The best order of 6 unequal inverse-square repellers on a ring

6 classical particles move on a circle of radius 1: 3 of kind A (charge q = 2), 1 of kind B (charge q = 3) and 2 of kind C (charge q = 4). A pair at chord distance r adds qq′/r². Find the order in the ground state, and enclose its energy E₀.

Bounds, including the cost of other orders, are rounded outwards (lower ones down, upper ones up), and the closest rival's energy down and its slack up. Percentages come from the printed bounds.

Clusters first. Each pair is best off diametrically opposite, which gives AA 3 × 1, AB 3 × 1.5, AC 6 × 2, BC 2 × 3, CC 1 × 4. So E₀ ≥ 29.5. The sum of a triple's three such pair energies has the minimum (certified as below) AAA 4.000 (×1), AAB 5.303 (×3), AAC 6.562 (×6), ABC 8.552 (×6), ACC 10.472 (×3), BCC 13.292 (×1). Each pair lies in 4 triples, and dividing the total by 4 gives E₀ ≥ 38.82. The 15 clusters of 4, divided by 6, give 48.06. The 6 clusters of 5, divided by 4, give 57.35.

In a fixed cyclic order a pair's angle θ stays between 0 and 2π, and with r = 2 sin(θ/2) its energy has a second derivative of at least (1/8)qq′. Under shifts δ with Σqδ = 0, the pairs' Taylor terms ½ × (1/8)qq′(δ − δ′)² add up to (17/16)Σqδ², as Σq = 17. So trial angles with net torques G (per radian) bound their whole order by E ≥ E_trial − Σ (4/17)G²/q. Take ABACAC at 0, 56.5, 113, 174.6, 236.5, 298.4 degrees. For each later particle, a row gives the distance, the pair energy and the torque on that particle, each calculated from the angles.
A₁ | 0.947, 6.69549, 12.461 | 1.668, 1.43809, 0.952 | 1.998, 2.00445, 0.095 | 1.762, 1.28871, −0.692 | 1.024, 7.62812, −12.796
B₂ | 0.947, 6.69549, 12.461 | 1.715, 4.07882, 2.446 | 2, 1.5, 0 | 1.715, 4.07882, −2.446
A₃ | 1.024, 7.62812, 12.796 | 1.762, 1.28871, 0.692 | 1.998, 2.00445, −0.095
C₄ | 1.029, 7.56161, 12.61 | 1.764, 5.14041, 2.745
A₅ | 1.029, 7.56161, 12.61
particle | G | slack
A₁ | −0.02 | 4.7×10⁻⁵
B₂ | 0 | 0
A₃ | 0.02 | 4.7×10⁻⁵
C₄ | −0.018 | 1.9×10⁻⁵
A₅ | 0 | 0
C₆ | 0.018 | 1.9×10⁻⁵
The rows' pair energies sum to 19.05486 + 16.35313 + 10.92128 + 12.70202 + 7.56161. The minimum for ABACAC is therefore in [66.5927, 66.5929].

trial for ABACAC | lower | upper | gap/E₀
equal spacing | 63.9 | 66.9 | 4.5%
equilibrium rounded to 5° | 62.8 | 66.8 | 6.0%
equilibrium rounded to 1° | 66.40 | 66.61 | 0.32%
equilibrium rounded to 0.1° | 66.59277 | 66.59290 | 0.00020%
Measured from the final upper bound, the cluster bounds leave 56%, 42%, 28% and 14%.

The closest rival, AACABC, taken at 0, 50.4, 111.6, 173.2, 230, 298.6, has the torques 0.006, −0.066, 0.063, −0.007, −0.008, 0.013, so it can't go below its energy less its slack, 66.694 − 0.001 = 66.693. Certifying all 6 orders (up to rotation and reflection) at their equilibria, in interval arithmetic, took 0.01 s.
rank | order | spacings, each to the nearest degree | E, at least
1 | ABACAC | 57, 57, 62, 62, 62, 62 | 66.59288
2 | AACABC | 50, 61, 62, 57, 69, 61 | 66.694
3 | AABCAC | 50, 56, 69, 62, 62, 61 | 66.719
4 | AABACC | 50, 56, 56, 62, 75, 61 | 66.844
5 | AAACBC | 50, 50, 61, 69, 69, 61 | 66.874
6 | AAABCC | 50, 50, 56, 69, 75, 61 | 67.007
The first equilibrium's energy is at most 66.59289. So 66.59288 ≤ E₀ ≤ 66.59289, and the ground state is ABACAC. Any inequivalent order costs at least 0.10 more, about 0.15% of E₀.